Do the charges −1, −0.95 and 3/2 bind at masses 1, 1/2 and 1/4?

In the 3D continuum (ħ = 1), three particles with masses 1, 1/2 and 1/4 and charges −1, −0.95 and 3/2 have
H = p₁²/2 + p₂² + 2p₃² + 0.95/r₁₂ − 3/(2r₁₃) − 1.425/r₂₃.
E is the bottom of the spectrum at zero total momentum.

Final and intermediate bounds are rounded outwards (lower ones down, upper ones up), with their coefficients rounded in the safe direction. Percentages come from the printed numbers.

1. The threshold. The atom 13 has reduced mass 0.2 and energy −0.225 and the atom 23 has reduced mass 1/6 and energy −0.16921875, so binding means E < −0.225. Far away, particle 2 feels −0.475/r, which guarantees some binding but not how much.

2. One exponential. Any state's mean energy bounds E from above. Put r₁₂ = x + y, r₁₃ = x + z, r₂₃ = y + z, with volume r₁₂r₁₃r₂₃ dx dy dz. For the weight exp(−αx − βy − γz), let Π = αβγ. In units of 1/Π³, the overlap (the integral of 1) is 2(α + β + γ)(αβ + αγ + βγ) − 4Π, and the integral of 1/r₁₂ is 2α²β² + (α + β + γ)Π. By parts, ψ = e^(−F) has ⟨p²⟩ = ⟨∇²F⟩/2. Between two exponentials with exponents a, b and a′, b′ at a particle, its p² gives (a + b)(a′ + b′) − (ab′ + a′b)(1 − cos θ), with θ the angle there, and the integral of 1 − cos θ₁ is 4α²(β + γ). Take ψ = exp(−r₁₂/2 − 7r₁₃/2 − 3r₂₃/2).
ψ² has (α, β, γ) = (8, 4, 10), Π = 320 and overlap 2·22·152 − 4·320 = 5408. 1/r₁₂ gives 2·32² + 7040 = 9088, 1/r₁₃ gives 2·80² + 7040 = 19840 and 1/r₂₃ gives 2·40² + 7040 = 10240.
Then p₁² gives (1/2)·9088 + (7/2)·19840 = 73984, p₂² gives (1/2)·9088 + (3/2)·10240 = 19904 and p₃² gives (7/2)·19840 + (3/2)·10240 = 84800. The kinetic energy is (1/2)·73984 + 19904 + 2·84800 = 226496 and the net attraction is −0.95·9088 + (3/2)·19840 + 1.425·10240 = 35718.4.
Multiplying the exponents by λ gives ⟨H⟩ ≤ 41.8817λ² − 6.60473λ. At λ ≈ 0.07885, E ≤ −6.60473²/(4·41.8817) ≤ −0.26039. That is 15.7% below −0.225.

3. Two exponentials. Take ψ = φ + 0.8χ, with φ = exp(−r₁₂ − 5r₁₃ − r₂₃) and χ = exp(−3r₁₃ − 5r₂₃).
φ² has (α, β, γ) = (12, 4, 12), Π = 576 and overlap 2·28·240 − 4·576 = 11136. 1/r₁₂ gives 2·48² + 16128 = 20736, 1/r₁₃ gives 2·144² + 16128 = 57600 and 1/r₂₃ gives 2·48² + 16128 = 20736.
Then p₁² gives 20736 + 5·57600 = 308736, p₂² gives 20736 + 20736 = 41472 and p₃² gives 5·57600 + 20736 = 308736. The kinetic energy is (1/2)·308736 + 41472 + 2·308736 = 813312 and the net attraction is −0.95·20736 + (3/2)·57600 + 1.425·20736 = 96249.6.
φχ has (α, β, γ) = (9, 7, 14), Π = 882 and overlap 2·30·287 − 4·882 = 13692. 1/r₁₂ gives 2·63² + 26460 = 34398, 1/r₁₃ gives 2·126² + 26460 = 58212 and 1/r₂₃ gives 2·98² + 26460 = 45668. The three 1 − cos θ give 6804, 4508 and 12544.
Then p₁² gives 18·13692 − 3·6804 = 226044, p₂² gives 10·13692 − 5·4508 = 114380 and p₃² gives 48·13692 − 28·12544 = 305984. The kinetic energy is (1/2)·226044 + 114380 + 2·305984 = 839370 and the net attraction is −0.95·34398 + (3/2)·58212 + 1.425·45668 = 119716.8.
χ² has (α, β, γ) = (6, 10, 16), Π = 960 and overlap 2·32·316 − 4·960 = 16384. 1/r₁₂ gives 2·60² + 30720 = 37920, 1/r₁₃ gives 2·96² + 30720 = 49152 and 1/r₂₃ gives 2·160² + 30720 = 81920.
Then p₁² gives 3·49152 = 147456, p₂² gives 5·81920 = 409600 and p₃² gives 3·49152 + 5·81920 = 557056. The kinetic energy is (1/2)·147456 + 409600 + 2·557056 = 1597440 and the net attraction is −0.95·37920 + (3/2)·49152 + 1.425·81920 = 154440.
Relative to φ², the other two have the weights 1.6·(32/49)³ ≈ 0.4456374 and 0.64·(3/5)³ = 0.13824. The sums are about 19502.59 for the norm, 1408197 for the kinetic energy and 170949.7 for the attraction.
Multiplying the exponents by λ gives ⟨H⟩ ≤ 72.2057λ² − 8.76548λ. At λ ≈ 0.06070, E ≤ −8.76548²/(4·72.2057) ≤ −0.26602.

Result: E ≤ −0.26602. The system is bound by at least 0.26602 − 0.225 = 0.04102, or about 18.2% of the atom's binding energy. A large basis gives −0.27335 (uncertified), so the proof finds about 85% of the binding.
Step 3's state has ⟨1/r₁₂⟩ ≤ 0.129, ⟨1/r₁₃⟩ ≈ 0.281 and ⟨1/r₂₃⟩ ≈ 0.163. So it stays below −0.225 while the coefficient of 1/r₁₂ is under 0.95 + 0.04102/0.129 ≥ 1.26.

Second case. Three particles with masses 1, 1/2 and 1/4 and charges −1, −1.05 and 3/2 have
H = p₁²/2 + p₂² + 2p₃² + 1.05/r₁₂ − 3/(2r₁₃) − 1.575/r₂₃.

1. The threshold. The atom 13 has reduced mass 0.2 and energy −0.225 and the atom 23 has reduced mass 1/6 and energy −0.20671875, so binding means E < −0.225. Far away, particle 2 feels −0.525/r, which guarantees some binding but not how much.

2. One exponential. Take ψ = exp(−r₁₂/2 − 7r₁₃/2 − 5r₂₃/2).
ψ² has (α, β, γ) = (8, 6, 12), Π = 576 and overlap 2·26·216 − 4·576 = 8928. 1/r₁₂ gives 2·48² + 14976 = 19584, 1/r₁₃ gives 2·96² + 14976 = 33408 and 1/r₂₃ gives 2·72² + 14976 = 25344.
Then p₁² gives (1/2)·19584 + (7/2)·33408 = 126720, p₂² gives (1/2)·19584 + (5/2)·25344 = 73152 and p₃² gives (7/2)·33408 + (5/2)·25344 = 180288. The kinetic energy is (1/2)·126720 + 73152 + 2·180288 = 497088 and the net attraction is −1.05·19584 + (3/2)·33408 + 1.575·25344 = 69465.6.
Multiplying the exponents by λ gives ⟨H⟩ ≤ 55.6775λ² − 7.78064λ. At λ ≈ 0.06987, E ≤ −7.78064²/(4·55.6775) ≤ −0.27182. That is 20.8% below −0.225.

3. Two exponentials. Take ψ = φ + χ, with φ = exp(−r₁₂ − 7r₁₃ − 2r₂₃) and χ = exp(−r₁₂ − 3r₁₃ − 7r₂₃).
φ² has (α, β, γ) = (16, 6, 18), Π = 1728 and overlap 2·40·492 − 4·1728 = 32448. 1/r₁₂ gives 2·96² + 69120 = 87552, 1/r₁₃ gives 2·288² + 69120 = 235008 and 1/r₂₃ gives 2·108² + 69120 = 92448.
Then p₁² gives 87552 + 7·235008 = 1732608, p₂² gives 87552 + 2·92448 = 272448 and p₃² gives 7·235008 + 2·92448 = 1829952. The kinetic energy is (1/2)·1732608 + 272448 + 2·1829952 = 4798656 and the net attraction is −1.05·87552 + (3/2)·235008 + 1.575·92448 = 406188.
φχ has (α, β, γ) = (12, 11, 19), Π = 2508 and overlap 2·42·569 − 4·2508 = 37764. 1/r₁₂ gives 2·132² + 105336 = 140184, 1/r₁₃ gives 2·228² + 105336 = 209304 and 1/r₂₃ gives 2·209² + 105336 = 192698. The three 1 − cos θ give 17280, 15004 and 33212.
Then p₁² gives 32·37764 − 10·17280 = 1035648, p₂² gives 24·37764 − 9·15004 = 771300 and p₃² gives 90·37764 − 55·33212 = 1572100. The kinetic energy is (1/2)·1035648 + 771300 + 2·1572100 = 4433324 and the net attraction is −1.05·140184 + (3/2)·209304 + 1.575·192698 = 470262.15.
χ² has (α, β, γ) = (8, 16, 20), Π = 2560 and overlap 2·44·608 − 4·2560 = 43264. 1/r₁₂ gives 2·128² + 112640 = 145408, 1/r₁₃ gives 2·160² + 112640 = 163840 and 1/r₂₃ gives 2·320² + 112640 = 317440.
Then p₁² gives 145408 + 3·163840 = 636928, p₂² gives 145408 + 7·317440 = 2367488 and p₃² gives 3·163840 + 7·317440 = 2713600. The kinetic energy is (1/2)·636928 + 2367488 + 2·2713600 = 8113152 and the net attraction is −1.05·145408 + (3/2)·163840 + 1.575·317440 = 593049.6.
Relative to φ², the other two have the weights 2·(144/209)³ ≈ 0.6541519 and (27/40)³ ≈ 0.3075469. The sums are about 70457.1 for the norm, 10193900 for the kinetic energy and 896201 for the attraction.
Multiplying the exponents by λ gives ⟨H⟩ ≤ 144.683λ² − 12.7198λ. At λ ≈ 0.04396, E ≤ −12.7198²/(4·144.683) ≤ −0.27956.

Result: E ≤ −0.27956. The system is bound by at least 0.27956 − 0.225 = 0.05456, or about 24.2% of the atom's binding energy. A large basis gives −0.28868 (uncertified), so the proof finds about 86% of the binding.
Step 3's state has ⟨1/r₁₂⟩ ≤ 0.140, ⟨1/r₁₃⟩ ≈ 0.263 and ⟨1/r₂₃⟩ ≈ 0.197. So it stays below −0.225 while the coefficient of 1/r₁₂ is under 1.05 + 0.05456/0.140 ≥ 1.43.